Is Seidl's plan optimal for five electrons with a softened Coulomb repulsion?

On a continuous line, the unit cells from x = 0 to 9 have constant densities ρ = A 0.2, B 0.4, C 0.6, D 0.9, E 0.9, F 0.9, G 0.6, H 0.3, J 0.2. Pairs at distance d repel with w = 1/√(d² + 4). V is the least mean repulsion of any plan, a joint distribution of the 5 positions with density ρ.

Bounds on V are rounded outwards (lower ones down, upper ones up), and percentages come from the printed numbers. Numbers after “at least” are rounded down, and those after “within” up, as is the constant κ.

With ∫xρ = 22.2 and ∫x²ρ ≈ 118.27, the mean d² of a pair is at most (1/2)(118.27 − 492.84/5) ≈ 9.85, which would need a fixed centre of mass. As w is falling and convex in d², V ≥ 2.687.

The running totals of ρ are 0.2, 0.6, 1.2, 2.1, 3, 3.9, 4.5, 4.8, 5. Seidl's plan puts particles where they reach t, t + 1, t + 2, t + 3 and t + 4, for t uniform in (0, 1), moving linearly through
t | positions | repulsion, at the unrounded positions
0 | 0, 2.67, 3.89, 5, 6.17 | 3.068
0.1 | 0.5, 2.83, 4, 5.11, 6.33 | 3.134
0.2 | 1, 3, 4.11, 5.22, 6.5 | 3.208
0.5 | 1.75, 3.33, 4.44, 5.56, 7 | 3.262
0.6 | 2, 3.44, 4.56, 5.67, 7.33 | 3.242
0.8 | 2.33, 3.67, 4.78, 5.89, 8 | 3.170
0.9 | 2.5, 3.78, 4.89, 6, 8.5 | 3.107
1 | 2.67, 3.89, 5, 6.17, 9 | 3.044
Integrating over t gives V ≤ 3.18460. The plan would be optimal if w were convex in d, but w is concave below d ≈ 1.41. The tangent at d = 2.55 stays under w down to 0, and using it on that stretch makes w convex and gives V ≥ 3.12103. The two differ because neighbours come within 1.12.

A plan on cell centres becomes a continuous one, with the same distances, when all particles slide together across their cells. This one gives V ≤ 3.210:
probability | cells | d | repulsion, rounded
0.1 | ADDFG | 3, 3, 5, 6, 0, 2, 3, 2, 3, 1 | 3.108
0.1 | ADEFG | 3, 4, 5, 6, 1, 2, 3, 1, 2, 1 | 3.171
0.3 | BDEFH | 2, 3, 4, 6, 1, 2, 4, 1, 3, 2 | 3.115
0.1 | BDEGG | 2, 3, 5, 5, 1, 3, 3, 2, 2, 0 | 3.211
0.2 | CCEFG | 0, 2, 3, 4, 2, 3, 4, 1, 2, 1 | 3.457
0.2 | CDEFJ | 1, 2, 3, 6, 1, 2, 5, 1, 4, 3 | 3.171

For a lower bound, take any plan and round each coordinate up or down at random, independently and without bias, to a mesh of spacing h. That adds a variance of h²/6 on average, so if w″ ≤ κ the repulsion rises by at most κh²/6 for each pair, or 5κh²/3 in all. Here w″ peaks at d² = 6, and κ = 0.0253 suffices. Whatever the plan, each cell's weight goes equally to its ends, giving node occupations m. So for any potential u on the nodes, the rounded plan costs at least the mesh bound, Σmu + min(repulsion − Σu), minimized over all their configurations. For h = 1, with an optimal u rounded:
x = 0, 1, 2, 3, 4, 5, 6, 7, 8, 9: m = 0.1, 0.3, 0.5, 0.75, 0.9, 0.9, 0.75, 0.45, 0.25, 0.1; u = 0.015, 0.201, 0.429, 0.672, 0.798, 0.783, 0.642, 0.401, 0.173, 0
Rounded down, Σmu is 2.9084 and the minimum is 0.2563, with particles at 1, 3, 4, 6 and 6.

Finer meshes, with upper bounds from sliding plans across cells of side h (the best of which stands for V in gap/V), give
h | nodes | mesh bound | 5κh²/3, rounded up | V ≥ | V ≤ | gap/V | time
1 | 10 | 3.164 | 0.043 | 3.121 | 3.210 | 2.8% | 0.03 s
1/2 | 19 | 3.1792 | 0.0106 | 3.1686 | 3.1886 | 0.63% | 0.08 s
1/4 | 37 | 3.1810 | 0.0027 | 3.1783 | 3.1838 | 0.17% | 1 s
1/8 | 73 | 3.18183 | 0.00066 | 3.18117 | 3.18248 | 0.041% | 18 s

In the finest mesh plan, particles can coincide, and the centre of mass has variance 0.16, against 0.24 in Seidl's. A particle's mean distance to its nearest neighbour, by its cell, is (uncertified)
cell | A | B | C | D | E | F | G | H | J
Seidl's plan | 2.33 | 1.72 | 1.28 | 1.11 | 1.11 | 1.11 | 1.28 | 1.78 | 2.49
mesh plan | 2.48 | 1.92 | 0.93 | 0.88 | 0.93 | 0.99 | 0.94 | 2.04 | 2.62

The best of these bounds are 3.18117 ≤ V ≤ 3.18248, so Seidl's plan is too high by at least 0.066%. Changing the range in w = 1/√(d² + s), and taking the better of the mesh h = 1/8 and the bounds from Seidl's plan:
s | V ≥ | V ≤ | Seidl's plan | which is
0.25 | 4.6689 | 4.6690 | 4.6690 | optimal, as the tangent at d = 0.64 leaves w unchanged at all its distances
1 | 4.1438 | 4.1484 | 4.1484 | within 0.12%, but not proved optimal
9 | 2.5151 | 2.5158 | 2.5243 | too high by at least 0.33%
36 | 1.50158 | 1.50174 | 1.50666 | too high by at least 0.32%